The head of the 1 ← 0 band of ¹²³Sb¹²⁷I

For the ³Σ⁻ state of ¹²³Sb¹²⁷I, with electron spin ignored, let ρ = r/(2.721 Å) > 0 be the scaled bond length and z = 1 − 1/ρ. At rotational quantum number J, in cm⁻¹,

H_J = 0.03647(−d²/dρ² + J(J + 1)/ρ²) + V, V = 275000z² − 408000z³ − 263000z⁴ − 849000z⁵ + 27000000z⁶.

The constant B = 0.03647 belongs to the reduced mass 62.436 u. V was fitted to CCSD(T)/def2-TZVPP energies from 2.49 to 3.04 Å (rms error 0.8 cm⁻¹ about its unrounded minimum) and made to keep a single well outside that range; the rounded numbers define H_J.

Its eigenvalues are E(v, J), v = 0, 1, …. The R branch has lines R(J) = E(1, J + 1) − E(0, J). Find a J at which they stop rising and turn back, and prove it. All claims are about this model, not about experiment.

Bounds, including derived ones, are rounded outwards (lower ones down, upper ones up). Widths come from the rounded bounds, not all of which are printed.

An uncertified grid solution has rotational constants B₀ = 0.03642040 and B₁ = 0.03632088. With m = J + 1 the lines are then near 199.35 + 0.07274128m − 9.952×10⁻⁵ m², highest at J ≈ 364.46. The centrifugal term −4Dm³, with D = 0.03647²/275000 = 4.84×10⁻⁹, moves this to 332.1, and the grid's own lines peak at J = 322. A proof needs opposite signs for

R(322) − R(321) = E(1, 323) − E(1, 322) − E(0, 322) + E(0, 321),
R(323) − R(322) = E(1, 324) − E(1, 323) − E(0, 323) + E(0, 322).

Upper bounds alone decide neither. Sharp lower bounds up to v = 1 need a rough one on v = 2. Sturm's theorem gives V ≥ 209000(z + 0.003)² − 9 on z < 1. This Kratzer potential has the exact levels 209000·1.003²·(1 − g/n²) − 9, with g = 209000/0.03647 = 5730737.59 and n = v + ½ + √(g + (J + ½)²). Hence E(2, 321) ≥ 4142.9 (n = 2417.888135), E(2, 322) ≥ 4165.6 (n = 2418.021443), E(2, 323) ≥ 4188.4 (n = 2418.155158) and E(2, 324) ≥ 4211.3 (n = 2418.289279).

At J = 323, the 2 functions ρ^(2672 + k) exp(−2630ρ), k = 0, 1, have Ritz values θ = 3858.049, 4046.835, rounded up. The residuals (H − θᵢ)φᵢ of the Ritz vectors have the Gram matrix

G ≈ [6.430, −0.5435; −0.5435, 25.35].

The distances to 4188.4 are d = 330.4, 141.6. Lehmann's lower bounds are the eigenvalues of the matrix form of Temple's formula,

θᵢδᵢⱼ − Gᵢⱼ/√(dᵢdⱼ) ≈ [3858.029, 0.003; 0.003, 4046.656],

namely E(0, 323) ≥ 3858.029 and E(1, 323) ≥ 4046.655.

The table's first two rows take their upper bounds from ρ^2672 to ρ^2673, times exp(−2630ρ), and each later row adds one power at either end. Widths of enclosures are relative to 2B = 0.07294, the spacing of lines near the band's origin. Bounds that are not printed are kept to 7 decimals. Lehmann's times leave out optimizing the Kratzer potential and the exponents.

lower bounds | width of E(0, 323) | width of E(1, 323) | R(322) − R(321) | R(323) − R(322) | time
Kratzer | 14900% | 39600% | [−40, 40] | [−40, 40] | 200 ms
Lehmann, 2 functions | 27% | 247% | [−0.21, 0.20] | [−0.21, 0.21] | 20 ms
Lehmann, 4 functions | 0.080% | 244% | [−0.18, 0.18] | [−0.18, 0.18] | 20 ms
Lehmann, 6 functions | 0.0089% | 0.14% | [−0.00008, 0.00015] | [−0.00034, −0.00011] | 30 ms
Lehmann, 8 functions | 0.00014% | 0.0018% | [0.0000306, 0.0000332] | [−0.0002304, −0.0002273] | 30 ms
Lehmann, 10 functions | 0.00014% | 0.00014% | [0.0000318, 0.0000322] | [−0.0002290, −0.0002286] | 40 ms

Both signs are first decided with 8 functions. The last row gives

J | E(0, J) | E(1, J + 1) | R(J)
321 | [3812.3694007, 3812.3694008] | [4023.9887257, 4023.9887258] | [211.6193249, 211.6193251]
322 | [3835.1698890, 3835.1698891] | [4046.7892460, 4046.7892461] | [211.6193569, 211.6193571]
323 | [3858.0370541, 3858.0370542] | [4069.6561823, 4069.6561824] | [211.6191281, 211.6191283]

So the R branch of ¹²³Sb¹²⁷I turns back at J = 322, about 12.3 cm⁻¹ above the band's origin. The rigid estimate 364.46 is 42 lines too late, and the corrected one, 332.1, is 10 lines too late.

Gaps and ratios use the printed bounds unless stated. Intermediate decimals and uncertified values are each rounded from full precision, but the formula for the lines and both estimates of J use the printed constants.